Rabi-coupled bosons on the honeycomb lattice at filling 1/2

Each site of the infinite honeycomb lattice holds any number of bosons a and b, with n = n_a + n_b. A site has 3 neighbours.
H = −Σ_⟨ij⟩ K_ij + Σ u_i, with K_ij = a_i†a_j + b_i†b_j + h.c. and u = (5/2)n_a(n_a − 1) + (5/2)n_b(n_b − 1) − (5/2)n_a n_b − 2(a†b + b†a).
Bound e, the lowest energy per site at mean density ⟨n⟩ = 1/2.

Bounds and percentage ranges are rounded outwards (lower ends down, upper ends up), and the tail's coefficients down. Gaps and other percentages come from the printed numbers.

Anderson's bound writes H as a sum of overlapping cluster Hamiltonians h, each at least its lowest level. A chemical potential handles the density: replacing u by v = u + 5n shifts e by 2.5. Each h conserves N = Σ n, so small N can be diagonalized (levels at or near the minimum are rounded down, to certified floors). For the tail of large N, h is bounded by a sum of one-site floors, since ±K_ij ≤ n_i + n_j, and minimizing over the composition, with a†b + b†a ≤ n, gives u ≥ (5/8)n² − (9/2)n.
A bond has h = −K₁₂ + (1/3)(v₁ + v₂). On |b, b⟩, |a, b⟩, |a, a⟩, |b², 0⟩, |ab, 0⟩, |a², 0⟩ (symmetrized) it is [10/3, −(2/3)√2, 0, −2, 0, 0; −(2/3)√2, 10/3, −(2/3)√2, 0, −2, 0; 0, −(2/3)√2, 10/3, 0, 0, −2; −2, 0, 0, 5, −(2/3)√2, 0; 0, −2, 0, −(2/3)√2, 5/2, −(2/3)√2; 0, 0, −2, 0, −(2/3)√2, 5]. For N = 0…4 the lowest levels are 0, −0.0001, 0.022, 0.195, 0.512, and none is below 1.010 from there to N = 7. For whole n the floor is (5/24)n² − (5/6)n ≥ 0.7n − 2.8 on each end, so h ≥ 0.7N − 5.6, which is at least 0 from N = 8 on. So e ≥ −2.5 + 3/2 × (−0.0001) ≥ −2.501.

For the star of bonds around a site, let h be 0.55u + 2.58n at the centre, plus the mean of 0.45u + 2.36n − 1.5K over its 3 neighbours. For N = 0…5 the lowest levels are 0, −0.0151, −0.016, 0.014, 0.081, 0.189, and none is below 0.340 from there to N = 17. For whole n the floor is 0.34375n² − 1.395n ≥ 0.6n − 2.89125 on the centre and 0.09375n² − (233/600)n ≥ 0.6n − 2.598 on each of 3 tips, so h ≥ 0.6N − 10.686, which is at least 0.114 from N = 18 on. The stars add up to H with u replaced by u + 4.94n, so e ≥ −2.47 − 0.016 ≥ −2.486.

Trial states bound e from above. The best Gutzwiller product of one-site states that was found has probabilities P(0), P(1), … ≈ 0.597, 0.316, 0.077, 0.009, 0.001, <0.001, … with |⟨a⟩| = 0.49 and |⟨b⟩| = 0.49. From its unrounded amplitudes, on-site energy −0.9855 and hopping −1.463 give e ≤ −2.448. Products of clusters of 2 sites, holding 1/3 of the bonds, give −2.450. Those of 3 sites, holding 4/9 of the bonds, give −2.451.

In the table, a cluster's bonds first have equal weights within a class, each with its share of its ends. Then each u, n and bond gets its own weight. The chemical potential is optimized for every entry. Sectors up to the listed N are certified one by one, on symmetric states, which hold the lowest level by Perron–Frobenius. Gaps from the reweighted bounds to −2.451 are relative to T = 1.46, the size of the hopping energy in the cluster product.
clusters | sites | N ≤ | states in the largest sector | e ≥ (equal) | e ≥ (reweighted) | gap | seconds
bonds | 2 | 18 | 670 | −2.501 | −2.501 | 3.4% | 0.2
pairs of adjacent bonds | 3 | 13 | 4368 | −2.490 | −2.490 | 2.7% | 0.4
stars | 4 | 20 | 156240 | −2.487 | −2.486 | 2.4% | 33

For the stars, leaving the weights of n or of u unoptimized gives −2.487 or −2.487. With all weights free, also making equivalent sites agree on every P(n) up to n = 4 adds nothing visible. At the reweighted optimum (−2.486) the 4-site cluster has N = 2, and P(n) ≈ 0.563, 0.373, 0.064, <0.001, … on a site of degree 3, against 0.596, 0.318, 0.077, 0.009, <0.001, … in the cluster product. Thus −2.486 ≤ e ≤ −2.451, and the Gutzwiller bound is too high by 0.20% to 2.7% of T.

With the hopping scaled by s, using reweighted pairs of adjacent bonds:
s | e ≥ | Gutzwiller e ≤
1/4 | −1.382 | −1.364
1/2 | −1.748 | −1.721
3/4 | −2.118 | −2.083
5/4 | −2.862 | −2.815
3/2 | −3.235 | −3.183
2 | −3.981 | −3.921
As e is concave in s, the true hopping energy at s = 1 is at least (−3.981 + 2.451)/1 = −1.53 and at most (−2.451 + 1.382)/0.75 < −1.425.